Three strictly correlated electrons in a dot of 15 squares

In the continuous plane, the density ρ is constant on unit squares, listed with their lowest corners: A (0,0) 0.1, B (1,0) 0.1, C (2,0) 0.1, D (0,1) 0.1, E (1,1) 0.3, F (2,1) 0.3, G (3,1) 0.2, H (1,2) 0.4, J (2,2) 0.4, K (3,2) 0.2, L (1,3) 0.2, M (2,3) 0.3, P (3,3) 0.1, Q (1,4) 0.1, R (1,5) 0.1. Pairs at distance d repel with w = 1/d. V is the least mean repulsion of any plan, a joint distribution of the 3 positions with density ρ.

Bounds on V are rounded outwards (lower ones down, upper ones up). Gaps come from the printed numbers.

With ∫rρ = (6.4, 7.1) and ∫r²ρ = 37.000, the mean d² of a pair is at most (37.000 − 91.37/3) ≈ 6.543, which would need a fixed centre of mass. As w is falling and convex in d², V ≥ 1.172.

A plan on cell centres becomes a continuous one, with the same distances, when all particles slide together across their cells. This one gives V ≤ 1.487:
probability | cells | d² | repulsion, rounded
0.1 | AHK | 5, 13, 4 | 0.4472 + 0.2774 + 0.5000 = 1.2246
0.1 | BJL | 5, 9, 2 | 0.4472 + 0.3333 + 0.7071 = 1.4876
0.1 | CJL | 4, 10, 2 | 0.5000 + 0.3162 + 0.7071 = 1.5233
0.1 | DFM | 4, 8, 4 | 0.5000 + 0.3536 + 0.5000 = 1.3536
0.1 | EGM | 4, 5, 5 | 0.5000 + 0.4472 + 0.4472 = 1.3944
0.1 | EJQ | 2, 9, 5 | 0.7071 + 0.3333 + 0.4472 = 1.4876
0.1 | EJR | 2, 16, 10 | 0.7071 + 0.2500 + 0.3162 = 1.2733
0.1 | FHK | 2, 2, 4 | 0.7071 + 0.7071 + 0.5000 = 1.9142
0.1 | FHP | 2, 5, 5 | 0.7071 + 0.4472 + 0.4472 = 1.6015
0.1 | GHM | 5, 5, 2 | 0.4472 + 0.4472 + 0.7071 = 1.6015

For a lower bound, take any plan and round each coordinate up or down at random, independently and without bias, to a mesh of spacing h. That adds a variance of h²/6 on average, so if w″ ≤ κ the repulsion rises by at most κh²/6 for each pair and axis, or κh² in all. Lowering 1/d to (3c² − d²)/(2c³) for d < c makes κ = 2/c³. Whatever the plan, each cell's weight goes equally to its corners, giving node occupations m. So for any potential u on the nodes, the rounded plan costs at least the mesh bound, Σmu + min(repulsion − Σu), minimized over all their configurations. For h = 1 and c = 2.3, with an optimal u rounded:
y = 0, x = 0, 1, 2, 3: m = 0.025, 0.05, 0.05, 0.025; u = 0.129, 0.239, 0.295, 0.27
y = 1, x = 0, 1, 2, 3, 4: m = 0.05, 0.15, 0.2, 0.15, 0.05; u = 0.244, 0.437, 0.574, 0.522, 0.331
y = 2, x = 0, 1, 2, 3, 4: m = 0.025, 0.2, 0.35, 0.275, 0.1; u = 0.313, 0.578, 0.745, 0.665, 0.442
y = 3, x = 1, 2, 3, 4: m = 0.15, 0.325, 0.25, 0.075; u = 0.526, 0.684, 0.635, 0.388
y = 4, x = 1, 2, 3, 4: m = 0.075, 0.15, 0.1, 0.025; u = 0.354, 0.46, 0.388, 0.222
y = 5, x = 1, 2: m = 0.05, 0.05; u = 0.147, 0.182
y = 6, x = 1, 2: m = 0.025, 0.025; u = 0, 0.015
Rounded down, Σmu is 1.5811 and the minimum is −0.3545, with particles at (2, 1), (1, 3) and (4, 3).

Finer meshes, with upper bounds from sliding plans across cells of side h (the best of which stands for V in gap/V), give
h | nodes | c | mesh bound | κh², rounded up | V ≥ | V ≤ | gap/V | time
1 | 26 | 2.3 | 1.226 | 0.165 | 1.061 | 1.487 | 31% | 0.03 s
1/2 | 81 | 2 | 1.308 | 0.063 | 1.245 | 1.397 | 11% | 0.1 s
1/3 | 166 | 1.9 | 1.328 | 0.033 | 1.295 | 1.384 | 6.4% | 0.8 s
1/4 | 281 | 1.8 | 1.343 | 0.022 | 1.321 | 1.380 | 4.3% | 3 s

Averages over the finest plan (uncertified):
one electron in | the others' centre | nearest neighbour
A, around (0.5, 0.5) | (2.4, 2.8) | 2.5
B, around (1.5, 0.5) | (2.3, 2.8) | 2.2
C, around (2.5, 0.5) | (2.1, 2.9) | 2.2
D, around (0.5, 1.5) | (2.5, 2.6) | 2.2
E, around (1.5, 1.5) | (2.4, 3.1) | 1.8
F, around (2.5, 1.5) | (1.9, 2.9) | 1.7
G, around (3.5, 1.5) | (1.8, 2.7) | 2.0
H, around (1.5, 2.5) | (2.7, 2.2) | 1.7
J, around (2.5, 2.5) | (1.7, 2.4) | 1.7
K, around (3.5, 2.5) | (1.6, 2.2) | 1.9
L, around (1.5, 3.5) | (2.3, 1.8) | 1.9
M, around (2.5, 3.5) | (1.9, 1.6) | 1.8
P, around (3.5, 3.5) | (1.9, 1.9) | 2.1
Q, around (1.5, 4.5) | (2.3, 1.8) | 2.4
R, around (1.5, 5.5) | (2.2, 2.0) | 3.1